Elementary eigenfunctions of an electron and the charges 11 and −5 at E = −2

An electron in ℝ³ has H = −½Δ − 11/r_A + 5/r_B in atomic units, with A and B fixed R apart. In ξ = (r_A+r_B)/R and η = (r_B−r_A)/R, some eigenfunctions are an exponential times a polynomial. At which distances does that happen for axial angular momentum 2 and energy −2? Which levels are these, and what bounds follow at other R?

Bounds are rounded outwards (lower ones down, upper ones up). Slacks come from the printed bounds.

Put p = R and ψ = (x+iy)²f(ξ)g(η), with AB along z. Then 2r_Ar_B(H + 2) acts on fg as X + Y, where
X = −(ξ²−1)∂² − 6ξ∂ + p²(ξ²−1) − 6pξ and Y = −(1−η²)∂² + 6η∂ + p²(1−η²) − 16pη,
the last coefficients being R times the charges' sum 6 and difference 16. A solution needs Xf = αf and Yg = −αg. With s = ξ − 1, X acts as follows on the powers of s that multiply e^(−ps):
1 → 0.
So it keeps polynomials of degree 0. In w = −η − 1, −Y has the same form, and keeps those of degree 5:
1 → −10p − 10pw,
w → −6 + (−6p − 6)w − 8pw²,
w² → −16w + (−2p − 14)w² − 6pw³,
w³ → −30w² + (2p − 24)w³ − 4pw⁴,
w⁴ → −48w³ + (6p − 36)w⁴ − 2pw⁵,
w⁵ → −70w⁴ + (10p − 50)w⁵.

The constant forces α = 0. The leading minors of minus the 6×6 tridiagonal matrix are
10p,
60p²,
120p³ − 440p²,
−240p⁴ − 7040p³ − 10560p²,
1440p⁵ + 10560p⁴ − 105600p³ − 380160p²,
−14400p⁶ + 2569600p⁴ − 19008000p².
The last vanishes, for p ≠ 0, exactly when 9p⁴ − 1606p² + 11880 = 0. That has 2 positive roots. The zeros of f on ξ > 1 and of g on |η| < 1 then say which level it is, by Sturm's theorem, and it is named after its united-atom limit.

p ≈ 2.781, R₀ in [2.7807, 2.7808], α = 0: f ≈ e^(−pξ) has no node and g ≈ (η+3.86)(η+2.66)(η+1.86)(η+1.32)(η−0.70)e^(pη) has one node, so this is 4fδ.
p ≈ 13.07, R₀ in [13.065, 13.066], α = 0: f ≈ e^(−pξ) has no node and g ≈ (η+1.40)(η+1.19)(η+1.07)(η−0.80)(η−0.93)e^(pη) has 2 nodes, so this is 5gδ.

By the virial theorem the product RE falls along a level as R grows. So (−2)R₀/R is a lower bound at every R < R₀, and an upper bound at every R > R₀. Here it is beside enclosures from long Laguerre and Legendre series with proved tails, the slack being its distance from their nearer end:
level | R | bound | enclosure | slack/(−E)
4fδ | 2.6 | E ≥ −2.140 | [−1.913, −1.912] | 12%
4fδ | 3 | E ≤ −1.853 | [−2.101, −2.100] | 12%
5gδ | 12 | E ≥ −2.178 | [−1.960, −1.959] | 11%
5gδ | 14 | E ≤ −1.866 | [−2.031, −2.030] | 8.1%